What does it cost to align the spins of Lu⁶¹⁺?

Lu⁶¹⁺ (neon-like lutetium) has 10 electrons and a fixed nucleus, with H = Σᵢ(−½∇ᵢ² − 71/rᵢ) + W (continuum, nonrelativistic, atomic units), where W sums 1/rᵢⱼ over 45 pairs. Bound the lowest energy E(S) at total spin S = 0, 1, 2, 3, 4 and 5, and compare it with the ground state's, E₀.

Bounds, including those on the percentage cost of full polarization, are rounded outwards (lower ones down, upper ones up). Gaps and percentages come from the printed numbers.

The Hartree–Fock determinant 1s² 2s² 2p⁶ ¹S gives E₀ ≤ −9474.8. A multiplet of spin S or more has a component with 5 + S electrons up and 5 − S down, which fill levels separately. Without W, shell n holds n² of each at −2520.5/n²:

S | up, by shell | down, by shell | Σ 1/(2n²) | E(S) ≥
0 | 1 + 4 | 1 + 4 | 2 | −10082.0
1 | 1 + 4 + 1 | 1 + 3 | 139/72 | −9732.0
2 | 1 + 4 + 2 | 1 + 2 | 67/36 | −9381.9
3 | 1 + 4 + 3 | 1 + 1 | 43/24 | −9031.8
4 | 1 + 4 + 4 | 1 | 31/18 | −8681.8
5 | 1 + 4 + 5 | 0 | 23/18 | −6441.3

This already excludes S ≥ 2 for the ground state. Smearing the 10 electrons to Gaussians of width s lowers their repulsion, and their difference from a screening charge (charges q shaped like exp(−r²/a²)) has a positive Coulomb energy. Dropping that square gives Onsager's inequality W ≥ Σᵢu(rᵢ) − D, with u(r) = maxₛ[Σq erf(r/√(a² + s²))/r − 1/(√(2π)s)] and D = ΣΣqq′/√(π(a² + a′²)). That leaves independent electrons, whose lowest levels we add up. In −½∇² − 71/r + u with no condition on the spin, (q, a) = (1.48, 0.02), (3.92, 0.052), (4.58, 0.094) gives D ≤ 636.28 and, per electron, the lower bounds 1s² −2362.32, 2s² −534.80, 2p⁶ −524.00, so E₀ ≥ −8938.24 − 636.28 ≥ −9574.6.

Refitting the screening for each S, and taking a determinant of that spin, brackets each excitation energy:

S | determinant | E(S) ≤ | E(S) ≥ | E(S) − E₀
0 | 1s² 2s² 2p⁶ | −9474.8 | −9574.6 | 0 to 99.8
1 | 1s² 2s² 2p⁵ 3s | −9183.5 | −9276.2 | 198.6 to 391.1
2 | 1s² 2s² 2p⁴ 3s 3p | −8885.3 | −8970.2 | 504.6 to 689.3
3 | 1s² 2s² 2p³ 3s 3p² | −8584.5 | −8660.7 | 814.1 to 990.1
4 | 1s² 2s 2p³ 3s 3p³ | −8272.5 | −8339.9 | 1134.9 to 1302.1
5 | 1s 2s 2p³ 3s 3p³ 3d | −6115.6 | −6158.0 | 3316.8 to 3459.0

Here are the certificates for four of these rows. For S = 0, (q, a) = (1.48, 0.02), (3.92, 0.052), (4.58, 0.094) and D ≤ 636.28 (the unrounded sum of self-energies near 43.7, 118, 89.0 and cross terms near 118, 79.6, 189). For S = 1, (q, a) = (1.7, 0.021), (5.43, 0.062), (2.81, 0.14) and D ≤ 576.77 (the unrounded sum of self-energies near 54.9, 190, 22.5 and cross terms near 159, 38.1, 112). For S = 3, (q, a) = (1.81, 0.022), (4.11, 0.064), (4.01, 0.17) and D ≤ 476.64 (the unrounded sum of self-energies near 59.4, 105, 37.7 and cross terms near 124, 47.8, 102). For S = 5, (q, a) = (1.25, 0.03), (3.41, 0.07), (5.3, 0.18) and D ≤ 359.02 (the unrounded sum of self-energies near 20.8, 66.3, 62.3 and cross terms near 63.2, 41.0, 106). Lower bounds on the filled levels:

subshell | S = 0 | S = 1 | S = 3 | S = 5
1s | 1↑ 1↓ −2362.32 | 1↑ 1↓ −2371.48 | 1↑ 1↓ −2388.83 | 1↑ −2421.09
2s | 1↑ 1↓ −534.80 | 1↑ 1↓ −539.56 | 1↑ 1↓ −548.39 | 1↑ −558.88
2p | 3↑ 3↓ −524.00 | 3↑ 2↓ −529.62 | 3↑ −540.07 | 3↑ −553.18
3s | empty | 1↑ −229.18 | 1↑ −231.93 | 1↑ −234.92
3p | empty | empty | 2↑ −228.72 | 3↑ −232.30
3d | empty | empty | empty | 1↑ −227.62

So E(0) ≥ −8938.24 − 636.28 ≥ −9574.6, E(1) ≥ −8699.36 − 576.77 ≥ −9276.2, E(3) ≥ −8184.02 − 476.64 ≥ −8660.7 and E(5) ≥ −5798.95 − 359.02 ≥ −6158.0. As −9276.2 > −9474.8, every ground state of Lu⁶¹⁺ has S = 0. Between neighbouring rows the bounds prove E(0) < E(1), E(1) < E(2), E(2) < E(3), E(3) < E(4) and E(4) < E(5).

Each gap, split by evaluating the steps in the determinant, against its exchange energy X (uncertified):

S | gap | smearing loss | dropped square | the rest | X | gap/X
0 | 99.8 | 47.8 | 51.5 | 0.5 | 119 | 0.84
1 | 92.7 | 44.4 | 47.8 | 0.5 | 111 | 0.84
2 | 84.9 | 40.7 | 43.8 | 0.4 | 106 | 0.80
3 | 76.2 | 36.4 | 39.5 | 0.3 | 102 | 0.75
4 | 67.4 | 31.9 | 35.2 | 0.3 | 101 | 0.67
5 | 42.4 | 17.0 | 25.2 | 0.2 | 86.5 | 0.49

From S = 0 to 5 the antiparallel pairs, which no Fermi hole keeps apart, go from 25 to 0, and the smearing loss from 40% to 20% of X. Full polarization costs between 35.0% and 36.2% of the total binding energy.